Anticommuting sets for a compass model on a graph of six sites and nine bonds

Each site has a spin ½ with Pauli matrices X, Y, Z, and a string is a product of these. Enclose the lowest eigenvalue E₀ of
  (a) H = −X₁X₂ − Y₁Y₃ − Z₁Z₄ − Z₂Z₄ − 2Y₂Y₅ − X₃X₄ − 2Z₃Z₅ − 2Y₄Y₅ − 4X₅X₆
  (b) H = 2Y₁Y₂ + 2X₁X₃ + 2Z₁Z₄ − X₂X₄ − Z₂Z₅ − Y₃Y₄ − Z₃Z₅ − X₄X₅ + 2Y₅Y₆

Bounds are rounded outwards (lower ones down, upper ones up). Percentages come from the rounded numbers as printed.

(a) Giving each term its own lowest eigenvalue, E₀ ≥ −15. These terms anticommute:
  X₁X₂ with Y₁Y₃, Z₁Z₄, Z₂Z₄, Y₂Y₅
  Y₁Y₃ with Z₁Z₄, X₃X₄, Z₃Z₅
  Z₁Z₄ with X₃X₄, Y₄Y₅
  Z₂Z₄ with Y₂Y₅, X₃X₄, Y₄Y₅
  Y₂Y₅ with Z₃Z₅, X₅X₆
  X₃X₄ with Z₃Z₅, Y₄Y₅
  Z₃Z₅ with Y₄Y₅, X₅X₆
  Y₄Y₅ with X₅X₆
A sum Σ aP of mutually anticommuting strings squares to Σ a², so it is at least −√(Σ a²). Splitting the terms into such groups,
  −X₁X₂ − Y₁Y₃ − Z₁Z₄ ≥ −√(1 + 1 + 1) = −√3
  −X₃X₄ − Z₂Z₄ − 2Y₄Y₅ ≥ −√(1 + 1 + 4) = −√6
  −2Z₃Z₅ − 2Y₂Y₅ − 4X₅X₆ ≥ −√(4 + 4 + 16) = −2√6
and E₀ ≥ −√3 − 3√6 ≥ −9.0806.

Putting a = ⟨P⟩ gives Σ⟨P⟩² ≤ 1 on any such set. These inequalities can be added with weights, even where the sets overlap. The weighted sets
  1 × {Y₁Y₃, Z₁Z₄, X₃X₄}
  1 × {X₁X₂, Z₂Z₄, Y₂Y₅}
  2 × {Z₃Z₅, Y₄Y₅, X₅X₆}
  1 × {Y₂Y₅, Z₃Z₅, X₅X₆}
add up to ⟨X₁X₂⟩² + ⟨Y₁Y₃⟩² + ⟨Z₁Z₄⟩² + ⟨Z₂Z₄⟩² + 2⟨Y₂Y₅⟩² + ⟨X₃X₄⟩² + 3⟨Z₃Z₅⟩² + 2⟨Y₄Y₅⟩² + 3⟨X₅X₆⟩² ≤ 5. By Cauchy–Schwarz, with each squared coupling divided by its coefficient in that sum,
  ⟨H⟩² ≤ 5·(1 + 1 + 1 + 1 + 4/2 + 1 + 4/3 + 4/2 + 16/3) = 235/3,
so E₀ ≥ −8.8507.

For an upper bound, start from the uniform mixture with Y₁Y₃ = Z₂Z₄ = X₅X₆ = 1. With c = cos θ and s = sin θ, U = exp(iθG/2) has U†PU = cP + i·sPG if P anticommutes with G. Apply U in turn for
  G = X₁Y₃Z₄, c₁ = 21/29, s₁ = −20/29
  G = Z₃Y₅X₆, c₂ = 12/13, s₂ = 5/13
  G = X₂Z₄Y₅, c₃ = 12/13, s₃ = 5/13
  G = Z₂X₄Y₅, c₄ = 24/25, s₄ = 7/25
Only products of the fixed strings have nonzero means in the starting state, so ⟨X₁X₂⟩ = ⟨X₃X₄⟩ = 0, ⟨Y₁Y₃⟩ = c₁c₂ = 252/377, ⟨Z₁Z₄⟩ = −s₁c₄ = 96/145, ⟨Z₂Z₄⟩ = c₃c₄ = 288/325, ⟨Y₂Y₅⟩ = s₃c₄ = 24/65, ⟨Z₃Z₅⟩ = s₂c₃c₄ = 288/845, ⟨Y₄Y₅⟩ = c₃s₄ = 84/325, ⟨X₅X₆⟩ = c₂c₃c₄ = 3456/4225. This gives ⟨H⟩ = −252/377 − 96/145 − 288/325 − 2·(24/65) − 2·(288/845) − 2·(84/325) − 4·(3456/4225) ≤ −7.4256.

Hence −8.8507 ≤ E₀ ≤ −7.4256, a gap of 19% of the trial energy's depth below the spectrum's mean (at 0). Numerically (uncertified) E₀ ≈ −8.5258, so the upper bound has 77% of the slack.

(b) Term by term, E₀ ≥ −13. These terms anticommute:
  Y₁Y₂ with X₁X₃, Z₁Z₄, X₂X₄, Z₂Z₅
  X₁X₃ with Z₁Z₄, Y₃Y₄, Z₃Z₅
  Z₁Z₄ with X₂X₄, Y₃Y₄, X₄X₅
  X₂X₄ with Z₂Z₅, Y₃Y₄
  Z₂Z₅ with X₄X₅, Y₅Y₆
  Y₃Y₄ with Z₃Z₅, X₄X₅
  Z₃Z₅ with X₄X₅, Y₅Y₆
  X₄X₅ with Y₅Y₆
Grouping the terms,
  2Y₁Y₂ + 2X₁X₃ + 2Z₁Z₄ ≥ −√(4 + 4 + 4) = −2√3
  −Y₃Y₄ − Z₃Z₅ ≥ −√(1 + 1) = −√2
  −X₄X₅ − Z₂Z₅ + 2Y₅Y₆ ≥ −√(1 + 1 + 4) = −√6
  −X₂X₄ ≥ −1
and E₀ ≥ −1 − √2 − 2√3 − √6 ≥ −8.3279.

The weighted sets
  6 × {Y₁Y₂, X₁X₃, Z₁Z₄}
  4 × {Y₁Y₂, Z₁Z₄, X₂X₄}
  1 × {Z₁Z₄, X₂X₄, Y₃Y₄}
  4 × {X₁X₃, Y₃Y₄, Z₃Z₅}
  6 × {Z₂Z₅, X₄X₅, Y₅Y₆}
  2 × {Z₃Z₅, X₄X₅, Y₅Y₆}
add up to 10⟨Y₁Y₂⟩² + 10⟨X₁X₃⟩² + 11⟨Z₁Z₄⟩² + 5⟨X₂X₄⟩² + 6⟨Z₂Z₅⟩² + 5⟨Y₃Y₄⟩² + 6⟨Z₃Z₅⟩² + 8⟨X₄X₅⟩² + 8⟨Y₅Y₆⟩² ≤ 23. By Cauchy–Schwarz,
  ⟨H⟩² ≤ 23·(4/10 + 4/10 + 4/11 + 1/5 + 1/6 + 1/5 + 1/6 + 1/8 + 4/8) = 76567/1320,
so E₀ ≥ −7.6162.

For an upper bound, take these blocks side by side (unnormalized, with Z = 1 on ↑):
  |↑↑↑⟩ + 2|↑↑↓⟩ + 2|↑↓↑⟩ + 3|↑↓↓⟩ − 3|↓↑↑⟩ − 2|↓↑↓⟩ − 2|↓↓↑⟩ − |↓↓↓⟩ on sites 1, 2 and 4, with ⟨X₁⟩ = −7/9, ⟨Z₂⟩ = ⟨Y₄⟩ = 0, ⟨X₄⟩ = 8/9, ⟨Y₁Y₂⟩ = ⟨Z₁Z₄⟩ = −4/9, ⟨X₂X₄⟩ = 7/9
  4|↑↑↑⟩ + |↑↓↑⟩ + 3|↑↓↓⟩ + 3|↓↑↑⟩ + |↓↓↑⟩ + 4|↓↓↓⟩ on sites 3, 5 and 6, with ⟨X₃⟩ = 25/26, ⟨Y₃⟩ = 0, ⟨X₅⟩ = ⟨Z₃Z₅⟩ = 7/26, ⟨Z₅⟩ = −1/26, ⟨Y₅Y₆⟩ = −12/13
A term's mean is the product of its parts' means in the blocks. This gives ⟨H⟩ = 2·(−4/9) + 2·(−7/9)·(25/26) + 2·(−4/9) − 7/9 − 7/26 − (8/9)·(7/26) + 2·(−12/13) = −1499/234 ≤ −6.4059.

Hence −7.6162 ≤ E₀ ≤ −6.4059, a gap of 19% of the trial energy's depth below the spectrum's mean (at 0). Numerically E₀ ≈ −6.9900, so the lower bound has 52% of the slack.